Weighted cluster bounds for the Hubbard model on a chain with four-rings and six sites per cell at n = 1

Spin-½ electrons move on an infinite one-dimensional lattice with sites A, B, C, D, E and F in each cell. Each cell's bonds, with the far end's cell offset in brackets, are of three types:
  α: A–D, A–F, B–D, B–F
  β: C–D, E–F
  γ: B–A(1)
Coordination numbers are 3 for A, B, D and F, and 1 for C and E.

  H = −Σ_bonds t T_ij + Σ_sites (U/2) q_i²,

with T_ij = Σ_σ (c†_iσ c_jσ + h.c.) and q_i = n_i − 1. Here t = 1 and U = 1. There is n = 1 electron per site, and e is the ground-state energy per site. How well do clusters of 2 to 8 sites, and stars, bound e from below?

Bounds are rounded outwards (lower ones down, upper ones up), and levels are rounded down unless marked “about”. Gaps and percentages come from the printed numbers.

Single bonds. Sharing each site's terms equally among its bonds writes H as a sum of two-site operators h.
  α, 4 per cell (1 = A, 2 = D): h = −T_12 + (1/6)(q_1² + q_2²). With N = 0 to 4 electrons the lowest levels are 1/3, −5/6, 1/6 − (1/6)√145 ≥ −1.8403, −5/6 and 1/3.
  β, 2 per cell (1 = C, 2 = D): h = −T_12 + 0.5 q_1² + (1/6) q_2². The levels are 2/3, 1/3 − (1/6)√37 ≥ −0.6805, 1/3 − (1/3)√37 ≥ −1.6943, 1/3 − (1/6)√37 ≥ −0.6805 and 2/3.
  γ, 1 per cell (1 = B, 2 = A): the same h as α.
The minima add, so e ≥ [4 × (−1.8403) + 2 × (−1.6943) − 1.8403]/6 ≥ −2.0984.

Stars. Give each site its own terms and half of each of its bonds. Its neighbours then enter through a single orbital 2, with hopping ½√(Σt²).
  A and B: Σt² = 3 × 1², so h = −√0.75 T_12 + 0.5 q_1², with lowest levels 0.5, 0.25 − 0.25√13 ≥ −0.6514, −1.5, 0.25 − 0.25√13 ≥ −0.6514 and 0.5 for N = 0 to 4.
  C and E: Σt² = 1², so h = −0.5 T_12 + 0.5 q_1², with lowest levels 0.5, 0.25 − 0.25√5 ≥ −0.3091, 0.25 − 0.25√17 ≥ −0.7808, 0.25 − 0.25√5 ≥ −0.3091 and 0.5 for N = 0 to 4.
  D and F: Σt² = 3 × 1², so h = −√0.75 T_12 + 0.5 q_1², with lowest levels 0.5, 0.25 − 0.25√13 ≥ −0.6514, −1.5, 0.25 − 0.25√13 ≥ −0.6514 and 0.5 for N = 0 to 4.
So e ≥ [2 × (−1.5000) + 2 × (−0.7808) + 2 × (−1.5000)]/6 ≥ −1.2603.

Upper bounds come from trial states. Uncorrelated sites, filled at random so as to minimize just the on-site terms, have energy 0. A Hartree–Fock state with no appreciable local spins and about equal densities on equivalent sites gives e ≤ −1.0390. Matrix-product states of bond dimension 16, 40 and 100 give e ≤ −1.0232, −1.0542 and −1.0596. A gap is the distance from a lower bound to −1.0596, relative to the energy 1.0596 gained over the uncorrelated sites.

Anderson's clusters. Averaging a ground state over the lattice's symmetries keeps its energy and gives equivalent terms equal means. The equivalent sites are A ~ B, C ~ E and D ~ F. So if a cluster operator h has the same total coefficient, for each type of term, as one cell of H, then 6e = ⟨h⟩, which is at least the lowest level λ of h over all sectors of particle number and Sᶻ. Particle–hole symmetry makes a chemical potential unnecessary. A cluster's means refer to the lowest state of h, or to a mixture if there are several. Several clusters (I, II, …) may share h, and then their λ add. In equal sharing, each of them counts once for every symmetric copy that it has per cell. The table gives the lower bound on e when each total is shared equally, and when the shares are optimized. Sites are named by position, so B1 is site B of cell 1.
row | sites | shape | bonds | largest sector | equal weights | optimized | gap | seconds
(a) | A0 C0 D0; B0 D0 A1 | path; path | 1α 1β; 1α 1γ | 9 | −1.4988 | −1.4657 | 38% | <0.1
(b) | B0 C0 D0 A1 | path | 1α 1β 1γ | 36 | −1.4524 | −1.4341 | 35% | <0.1
(c) | B0 C0 D0 F0 A1 | tree | 2α 1β 1γ | 100 | −1.3567 | −1.2791 | 21% | 0.1
(d) | A0 B0 C0 D0 F0 A1 | 4-ring, two dangling sites | 4α 1β 1γ | 400 | −1.2725 | −1.1467 | 8.2% | 0.4
(e) | A0 B0 C0 D0 E0 F0 A1 | 4-ring, three dangling sites | 4α 2β 1γ | 1225 | −1.1403 | −1.1178 | 5.5% | 0.6
(f) | B0 A1 B1 C1 D1 E1 F1 A2 | 4-ring, four dangling sites | 4α 2β 2γ | 4900 | −1.1069 | −1.1037 | 4.2% | 3

Number the sites as listed, from 1. Row (a) has bonds α 13, β 23 in I and α 12, γ 13 in II. Its optimized weights round to
  h on I = −2.46 T_13 − 2 T_23 − 0.18 q_1² + q_2² + 1.07 q_3².
  h on II = −1.54 T_12 − T_13 + 1.17 q_1² + 0.01 q_3² − 0.07 q_2².
With 0, 1, 2, … electrons the lowest levels are about 1.89, −2.03, −5.31, −5.632, −5.31, −2.03, 1.89 on I; 1.11, −1.39, −3.162, −3.161, −3.162, −1.39, 1.11 on II. The proved minima give e ≥ [−5.6325 − 3.1620]/6 ≥ −1.4658. A separate certificate, not shown, has less rounded coefficients, and its own minima over all particle numbers give −1.4657.

Row (c) has bonds α 13 14, β 23, γ 15. Its optimized weights round to
  h = −2.77 T_13 − 1.23 T_14 − 2 T_23 − T_15 + 1.03 q_1² − 0.03 q_5² + q_2² + 0.94 q_3² + 0.06 q_4².
The levels are about 3.00, −1.60, −5.58, −6.82, −7.675, −7.673, −7.675, −6.82, −5.58, −1.60, 3.00. The proved minimum gives e ≥ −7.6752/6 = −1.2792. A separate certificate with less rounded coefficients gives −1.2791.

Row (d) has bonds α 14 15 24 25, β 34, γ 26. Its optimized weights round to
  h = −1.28 T_14 − 0.04 T_15 − 1.98 T_24 − 0.7 T_25 − 2 T_34 − T_26 − 0.06 q_1² + 0.85 q_2² + 0.21 q_6² + q_3² + 1.09 q_4² − 0.09 q_5².
The levels are about 3.00, −1.12, −4.64, −5.87, −6.82, −6.880, −6.880, −6.880, −6.82, −5.87, −4.64, −1.12, 3.00. The proved minimum gives e ≥ −6.8802/6 = −1.1467.

Row (f) has bonds α 25 27 35 37, β 45 67, γ 12 38. In its certificate, h is the sum over rows of the coefficient times the average of the operators.
operators | equal share | mean at equal shares (uncertified) | optimized coefficient, rounded
q_i² on A and B, total 1:
  q_1², q_8² | 1/2 | 0.37 | −0.04
  q_2², q_3² | 1/2 | 0.44 | 1.04
The terms that leave no choice add −4(T_25 + T_27 + T_35 + T_37)/4 − 2(T_45 + T_67)/2 − (T_12 + T_38)/2 + (q_4² + q_6²)/2 + (q_5² + q_7²)/2.
The levels are about 3.00, 0.22, −2.38, −3.75, −4.91, −5.59, −6.09, −6.41, −6.622, −6.41, −6.09, −5.59, −4.91, −3.75, −2.38, 0.22, 3.00. The proved minimum gives e ≥ −6.6220/6 ≥ −1.1037. Equal weights let ⟨q_2²⟩ exceed ⟨q_1²⟩ by 0.07, and the optimum brings both to about 0.44.

Reweighting (f) gains 0.0032, or 6.8% of its gap at equal weights.

The gap 0.0441 of (f) splits among the terms of H by the difference of their uncertified means:
term | coefficient per site | mean in the bound | in the best trial state | part of the gap
T_ij on α bonds | −2/3 | 0.792 | 0.738 | 0.036
T_ij on β bonds | −1/3 | 1.565 | 1.617 | −0.017
T_ij on γ bonds | −1/6 | 1.581 | 1.418 | 0.027
q_i² on A and B | 1/6 | 0.435 | 0.433 | −0.0003
q_i² on C and E | 1/6 | 0.387 | 0.385 | −0.0003
q_i² on D and F | 1/6 | 0.435 | 0.431 | −0.001

Result: −1.1037 ≤ e ≤ −1.0596, a gap of 4.2%. The lower bound comes from row (f), as worked above. The best mean-field energy found, −1.0390, is too high by 0.0206 to 0.0647.